Two qubits, and one mode with anisotropic coupling

With Pauli matrices X, Y, Z and an untruncated oscillator a, in units of a's quantum,
H = Z₁ + Z₂ + a†a + [(0.8(X₁ + X₂) + 0.4i(Y₁ + Y₂))a† + h.c.].
Bound the ground energy E from below, by sums of squares and by constraints on the ground state's moments.

Bounds are rounded outwards (lower ones down, upper ones up). Gaps and percentages come from the printed numbers, unless stated otherwise.

H is real and commutes with Z₁Z₂(−1)^(a†a) and the relabelling (2 → 1, 1 → 2). A Ritz state with up to 16 quanta gives E ≤ −3.22261, which is S ≈ 1.22 below the uncoupled level at −2.000. Dropping the square A†A with A = 0.8(X₁ + X₂) + 0.4i(Y₁ + Y₂) + a leaves −1.6 + 1.64(Z₁ + Z₂) − 1.28X₁X₂ − 0.32Y₁Y₂, so E ≥ −5.0177, a gap of 1.5 S.

Any other squares A†A may be dropped too, if what remains acts on the qubits alone. Letting A combine a, a† and qubit operators of the same symmetry gives −3.4944, closing 85% of that gap. Further terms in A, the best pair first, with the runners-up in brackets:
X₁X₂a and X₁X₂a†: −3.3507, 93% closed (in their place, the pair with Z₁Z₂a would reach about −3.4145 and that with Y₁Y₂a −3.4418).
Y₁Y₂a and Y₁Y₂a†: −3.3448, 93% closed (in their place, the pair with Z₁Z₂a would reach about −3.3448 and that with (Z₁a + Z₂a) −3.3507).
(Z₁a + Z₂a) and (Z₁a† + Z₂a†): −3.2360, 99% closed (in their place, the pair with (i(X₁Y₂a + Y₁X₂a)) would reach about −3.2360 and that with Z₁Z₂a −3.3448).

Pruned and rounded, such a certificate is H = R + Σ Qᵢⱼvᵢ†vⱼ, with Q positive semidefinite and given by its lower triangle:
v = (X₁ + X₂, i(Y₁ + Y₂), X₁Z₂ + Z₁X₂, i(Y₁Z₂ + Z₁Y₂), a, a†, X₁X₂a, X₁X₂a†),
Q = [0.671; −0.229, 0.197; 0.229, −0.099, 0.197; −0.049, 0.021, −0.021, 0.005; 0.254, −0.01, 0.01, −0.014, 0.182; 0.146, −0.21, −0.01, −0.014, 0, 0.318; 0.254, −0.01, 0.01, −0.014, 0.181, 0, 0.182; 0.146, 0.01, 0.21, −0.014, 0, −0.181, 0, 0.318].
Expanding reproduces H's terms with oscillators, here up to adjoints and relabelling:
X₁a: 0.254 + 0.146 + 0.254 + 0.146 = 0.8
iY₁a: 0.01 − 0.21 + 0.01 − 0.21 = −0.4
a†a: 0.182 + 0.318 + 0.182 + 0.318 = 1
X₁Z₂a: 0.01 − 0.01 + 0.01 − 0.01 = 0
iY₁Z₂a: 0.014 − 0.014 + 0.014 − 0.014 = 0
X₁X₂a†a: 2·0.181 − 2·0.181 = 0
What remains is R = −2.776 − 0.594X₁X₂ − 0.592(Y₁Y₂ + Z₁Z₂), whose lowest eigenvalue gives E ≥ −3.37. This short version closes 92% of the first gap.

Allowing every A that is linear in the oscillator is the same as minimizing ⟨H⟩ over moments of degree 2 with all ⟨A†A⟩ ≥ 0, and gives −3.2360. An eigenstate also has ⟨[H, O]⟩ = 0, which that optimum violates. Of the most violated cases, these four gain most, with shares from unrounded bounds:
[H, X₁Z₂a] = −0.8Z₂ − 0.4(X₁X₂ − Z₁Z₂) − 0.8iX₁Y₂ − X₁Z₂a + 2iY₁Z₂a + 0.8(X₁X₂a² − X₁X₂a†a − Z₁Z₂a² + Z₁Z₂a†a) − 1.6i(X₁Y₂a² + X₁Y₂a†a) has the mean −0.12. Imposed alone, it closes under 1% of what is left.
[H, iY₁a] = 0.4 − 0.8Z₁ − 0.8iY₁X₂ + 0.4Y₁Y₂ + 2X₁a − iY₁a − 1.6(Z₁a² + Z₁a†a) has the mean 0.14. Imposed alone, it closes under 1% of what is left.
[H, iY₁Z₂a] = 0.4Z₂ − 0.4iY₁X₂ + 0.8(Y₁Y₂ − Z₁Z₂) + 2X₁Z₂a − iY₁Z₂a + 0.8i(Y₁X₂a² − Y₁X₂a†a) + 1.6(Y₁Y₂a² + Y₁Y₂a†a − Z₁Z₂a² − Z₁Z₂a†a) has the mean −0.0060. Imposed alone, it closes under 1% of what is left.
[H, X₁a] = −0.8 + 0.4Z₁ − 0.8X₁X₂ − 0.4iX₁Y₂ − X₁a + 2iY₁a − 0.8(Z₁a² − Z₁a†a) has the mean 0.060. Imposed alone, it closes under 1% of what is left.
A ground state has ⟨O†[H, O]⟩ ≥ 0 as well, since O cannot lower its energy. One case limits the fourth moment:
O = a²: ⟨1.6(X₁a†²a + X₂a†²a) + 0.8i(Y₁a†²a + Y₂a†²a) + 2a†²a²⟩ ≤ 0.

In the table O runs over the products whose commutator fits the degree, and ⟨Oᵢ†[H, Oⱼ]⟩ is a positive matrix.
constraints | moments | lower bound | gap/S | time
degree 2: squares | 19 | −3.2360 | 0.011 | 10 ms
and [H, O] | 19 | −3.2358 | 0.011 | 10 ms
and O†[H, O] | 19 | −3.2358 | 0.011 | 20 ms
degree 4: squares alone | 44 | −3.2360 | 0.011 | 20 ms
and O†[H, O] for O = a² | 44 | −3.2358 | 0.011 | 20 ms
and [H, O] | 44 | −3.2268 | 0.0034 | 20 ms
and O†[H, O] | 44 | −3.22307* | 3.8e-4 | 60 ms
*Proved, but the solver was too inaccurate to tell whether these constraints give more.
Squares of degree 4 alone gain nothing, as their quartic terms cannot cancel. The solver's residuals are bounded with the ground state's ‖aᵏψ‖ ≤ 2.4ᵏ, which follows from taking those powers for O. Maximizing ⟨H⟩ under the last row's constraints gives E ≤ −3.201 with no trial state.

With ⟨H⟩ held below the Ritz bound, the sixth row encloses these moments of the equal mixture of ground states:
moment | first row's optimum (uncertified) | proved
⟨Z₁⟩ | −0.519 | [−0.55, −0.51]
⟨X₁a⟩ | −1.066 | [−1.06, −0.97]
⟨iY₁a⟩ | 0.171 | [0.16, 0.18]
⟨a²⟩ | 1.569 | [1.41, 1.57]
⟨a†a⟩ | 1.489 | [1.26, 1.46]